Local energies of the spin-(½, 1) Ising chain with a field along x and a field along z

Each cell n ∈ ℤ has spins aₙ and bₙ of lengths ½ and 1 (ħ = 1), and

H = Σₙ [aᶻₙbᶻₙ + bᶻₙaᶻₙ₊₁ − 0.75 (aˣₙ + bˣₙ + aᶻₙ + bᶻₙ)].

Bound the ground-state energy per cell, e, by Barta's inequality with Jastrow functions.

Bounds are rounded outwards (lower ones down, upper ones and ⟨H⟩ up). Gaps come from the printed bounds.

No off-diagonal element in the z basis is positive. The ground state is then nonnegative, so for any ψ > 0, e is an average of the local energy Hψ/ψ per cell over configurations, and at least its minimum. For spins of length s and z component m, put ψ = φ Π √binomial(2s, s + m). A step from m to m ± 1 then contributes s ∓ m in place of a square root. A pattern lists the sites in the order a₁, b₁, a₂, … and repeats. In patterns, +, 0 and − are m = 1, 0 and −1.

For φ = 1 the local energy is −1.25 on ↑+, −1.5 on ↑0, −1.75 on ↑−, −2.5 on ↓+ and −1.875 on ↑+↓+, and a search of all patterns finds nothing lower than −2.5.

For φ = Πₙ u^(aᶻₙ) v^(bᶻₙ) w^((bᶻₙ)²), lowering aᶻₙ multiplies φ by u⁻¹; lowering bᶻₙ, by v⁻¹ w^(−2bᶻₙ + 1) (with the values before the move).

pattern | local energy | at u = 3/4, v = 3/2, w = 4/3
↑+ | −0.125 − 0.375u⁻¹ − 0.75v⁻¹w⁻¹ | −1.0000
↑0 | −0.375 − 0.375(u⁻¹ + v⁻¹w + vw) | −1.9583
↑− | −0.625 − 0.375u⁻¹ − 0.75vw⁻¹ | −1.9688
↓+ | −1.375 − 0.75v⁻¹w⁻¹ − 0.375u | −2.03125
↑0↑− | −0.5 − 0.375(u⁻¹ + vw⁻¹) − 0.1875(v⁻¹w + vw) | −1.9635

Each piece of the local energy depends on at most two consecutive spins, so a configuration is a path through overlapping words, and the lowest is a cycle. The table shows a few, including the lowest from a search of them all, the pattern ↓+, so e ≥ −2.03125.

For φ = Πₙ u^(aᶻₙ) v^(bᶻₙ) w^(2 (aᶻₙbᶻₙ + bᶻₙaᶻₙ₊₁)) t^((bᶻₙ)²), lowering aᶻₙ multiplies φ by u⁻¹ w^(−2bᶻₙ₋₁ − 2bᶻₙ); lowering bᶻₙ, by v⁻¹ w^(−2aᶻₙ − 2aᶻₙ₊₁) t^(−2bᶻₙ + 1).

pattern | local energy | at u = 14/15, v = 9/4, w = 11/14, t = 15/13
↑+ | −0.125 − 0.375u⁻¹w⁻⁴ − 0.75v⁻¹w⁻²t⁻¹ | −1.6472
↑0 | −0.375 − 0.375(u⁻¹ + v⁻¹w⁻²t + vw²t) | −1.68932
↑− | −0.625 − 0.375u⁻¹w⁴ − 0.75vw²t⁻¹ | −1.6810
↓+ | −1.375 − 0.75v⁻¹w²t⁻¹ − 0.375uw⁴ | −1.6867
↓0 | 0.375 − 0.375(v⁻¹w²t + vw⁻²t + u) | −1.6707

With words of three spins, the search finds no cycle below the pattern ↑0, so e ≥ −1.6894.

A matrix-product state of bond dimension 8 gives e ≤ −1.655524. Each row below optimizes one factor for every product of z components of its type. Distances count places in the order above. The factors printed above were simplified, so a row of the same type can do better. A gap is the distance to −1.655524 as a fraction of |e| ≈ 1.655524.

products | factors | e ≥ | gap | some lowest patterns | ⟨H⟩ in ψ | time
one site | 3 | −2.004 | 21% | ↑0, ↑−, ↓+ | −1.417 | 0.01 s
pairs, distance ≤ 1 | 5 | −1.682 | 1.6% | ↑+, ↑0, ↑− | −1.6480 | 0.01 s
pairs, distance ≤ 2 | 7 | −1.668 | 0.75% | ↑+, ↑0, ↓+ | −1.6526 | 0.02 s
pairs, distance ≤ 3 | 9 | −1.666 | 0.63% | ↑0, ↓+, ↑+↓+ | −1.6529 | 0.02 s
pairs, distance ≤ 4 | 11 | −1.6654 | 0.60% | ↑0, ↓+, ↑+↓+ | −1.6529 | 0.1 s
pairs, distance ≤ 5 | 13 | −1.6653 | 0.59% | ↑0, ↓+, ↑+↓+↑− | not computed | 0.5 s
degree ≤ 4, distance ≤ 1 | 7 | −1.681 | 1.5% | ↑+, ↑0, ↑− | −1.6494 | 0.01 s
degree ≤ 4, distance ≤ 2 | 17 | −1.6584 | 0.17% | ↑0, ↑−, ↓+ | −1.65532 | 0.05 s

So local energies and that state give −1.6584 ≤ e ≤ −1.655524. The lower bound comes from the optimized factors of the row “degree ≤ 4, distance ≤ 2”, by a separate certificate that is not printed. For comparison, locally translation-invariant density matrices on five spins give e ≥ −1.655610 (0.07 s), a gap of 0.000086, which is 33 times narrower than the 0.002876 of local energies. Altogether, with those density matrices, −1.655610 ≤ e ≤ −1.655524.